The order of the low levels of He₃H⁵⁺ (line, R = 0.8 bohr)

Two electrons move in the continuum around fixed nuclei: He(1), He(2), H and He(3) lie on a line in that order, with spacing R, where R = 0.8. In atomic units Ĥ = h₁ + h₂ + 1/r₁₂, with h = −∇²/2 − 2/r_He(1) − 2/r_He(2) − 1/r_H − 2/r_He(3). Energies omit the nuclear repulsion, 2·2/0.8 + 4/0.8 + 2/1.6 + 4/1.6 + 4/2.4 ≈ 15.417. The point group is C∞v, of whose rotations about the z axis only multiples of 45° are used to sort the states. Levels are numbered 1¹Σ⁺, 2¹Σ⁺, … in each sector. How much of their order can be proved?

Bounds are rounded outwards (lower ones down, upper ones up). Gaps come from the printed numbers.

The states of h below −1.81 are counted by the eigenvalues above 1 of its Birman–Schwinger kernel. Expanding that in 1540 Sturmians, with a bound on the rest, shows that eigenvalue number 16 is at most 0.955, so there are only 15: 7×σ + 3×π + δ. Gaussian orbitals |i⟩ approximate those, and 2×σ + 2×π more allow for correlation. Bounds on their residuals prove h ≥ Σ eᵢ|i⟩⟨i| − 1.81(1 − P), where P projects on all 21. These are the main ones used below, with their radius about the centre of charge, their mean inverse distance from each kind of centre (which shows where they sit) and their e:

orbital | √⟨r²⟩ | ⟨1/r_He(1)⟩ | ⟨1/r_He(2)⟩ | ⟨1/r_H⟩ | ⟨1/r_He(3)⟩ | e
1σ | 0.845 | 1.45 | 2.14 | 1.21 | 0.67 | −6.979
2σ | 1.20 | 0.96 | 0.92 | 1.42 | 1.62 | −5.547
3σ | 1.35 | 1.38 | 1.20 | 0.97 | 1.12 | −4.247
1π | 1.35 | 0.75 | 0.94 | 0.85 | 0.62 | −3.549
4σ | 1.8 | 0.67 | 0.87 | 0.65 | 0.62 | −2.853

Without repulsion a configuration has its bare energy, the sum of its e. A state with an electron outside P is only known to lie above −6.979 − 1.81 = −8.789, a ceiling on every bound from these orbitals. Bazley's projection restores part of the repulsion: by Cauchy–Schwarz, 1/r₁₂ is at least the operator that is (Q r₁₂ Q)⁻¹ on a set Q of configurations and 0 elsewhere, so that replacement lowers every level. Here Q holds all 441 products, and the true Ĥ in the same space gives upper bounds (12 s). Each gap is relative to the level's distance below the one-electron ion at −6.978.

level | leading configuration (uncertified) | its bare energy | lower | upper | gap
1¹Σ⁺ | (1σ)² 94% | −6.979 − 6.979 = −13.958 | −12.766 | −12.678 | 1.5%
1³Σ⁺ | 1σ 2σ 99% | −6.979 − 5.547 = −12.526 | −11.867 | −11.850 | 0.35%
2¹Σ⁺ | 1σ 2σ 91% | −6.979 − 5.547 = −12.526 | −11.602 | −11.519 | 1.8%
2³Σ⁺ | 1σ 3σ 98% | −6.979 − 4.247 = −11.226 | −10.493 | −10.442 | 1.5%
3¹Σ⁺ | (2σ)² 46% | −5.547 − 5.547 = −11.094 | −10.353 | −10.240 | 3.5%
4¹Σ⁺ | 1σ 3σ 47% | −6.979 − 4.247 = −11.226 | −10.067 | −9.889 | 6.1%
1³Π | 1σ 1π 98% | −6.979 − 3.549 = −10.528 | −9.815 | −9.792 | 0.82%
1¹Π | 1σ 1π 94% | −6.979 − 3.549 = −10.528 | −9.714 | −9.662 | 1.9%
3³Σ⁺ | 1σ 4σ 86% | −6.979 − 2.853 = −9.832 | −9.252 | −9.223 | 1.3%
4³Σ⁺ | 2σ 3σ 86% | −5.547 − 4.247 = −9.794 | −9.200 | −9.165 | 1.6%
5¹Σ⁺ | 1σ 4σ 85% | −6.979 − 2.853 = −9.832 | −9.189 | −9.126 | 2.9%

The same calculation puts every other level at −9.008 or above, so exactly 5·1 + 1·2 + 4·3 + 1·6 = 25 states lie lower, counting each level's spin and spatial degeneracy. The proved order is 1¹Σ⁺ < 1³Σ⁺ < 2¹Σ⁺ < 2³Σ⁺ < 3¹Σ⁺ < 4¹Σ⁺ < 1³Π < 1¹Π < 3³Σ⁺ < {4³Σ⁺, 5¹Σ⁺}, with overlapping enclosures in braces.

Separate Temple–Lehmann bounds with correlated Gaussians narrow 1¹Σ⁺ to [−12.687355, −12.687160], 1³Σ⁺ to [−11.851992, −11.851814] and 1³Π to [−9.796210, −9.795296].

Where one configuration makes up at least half of both a triplet and a singlet of the same symmetry, the best of these enclosures test Hund's rule. The means are those of the pure configuration in each spin:

configuration | levels | ⟨r₁₂⟩ | ⟨1/r₁₂⟩ | singlet − triplet | lower level
1σ 2σ | 1³Σ⁺, 2¹Σ⁺ | 1.65, 1.27 | 0.697, 1.08 | [0.249814, 0.332992] | triplet
1σ 1π | 1³Π, 1¹Π | 1.53, 1.36 | 0.766, 0.953 | [0.081296, 0.134210] | triplet
1σ 4σ | 3³Σ⁺, 5¹Σ⁺ | 1.83, 1.80 | 0.634, 0.770 | [0.034, 0.126] | triplet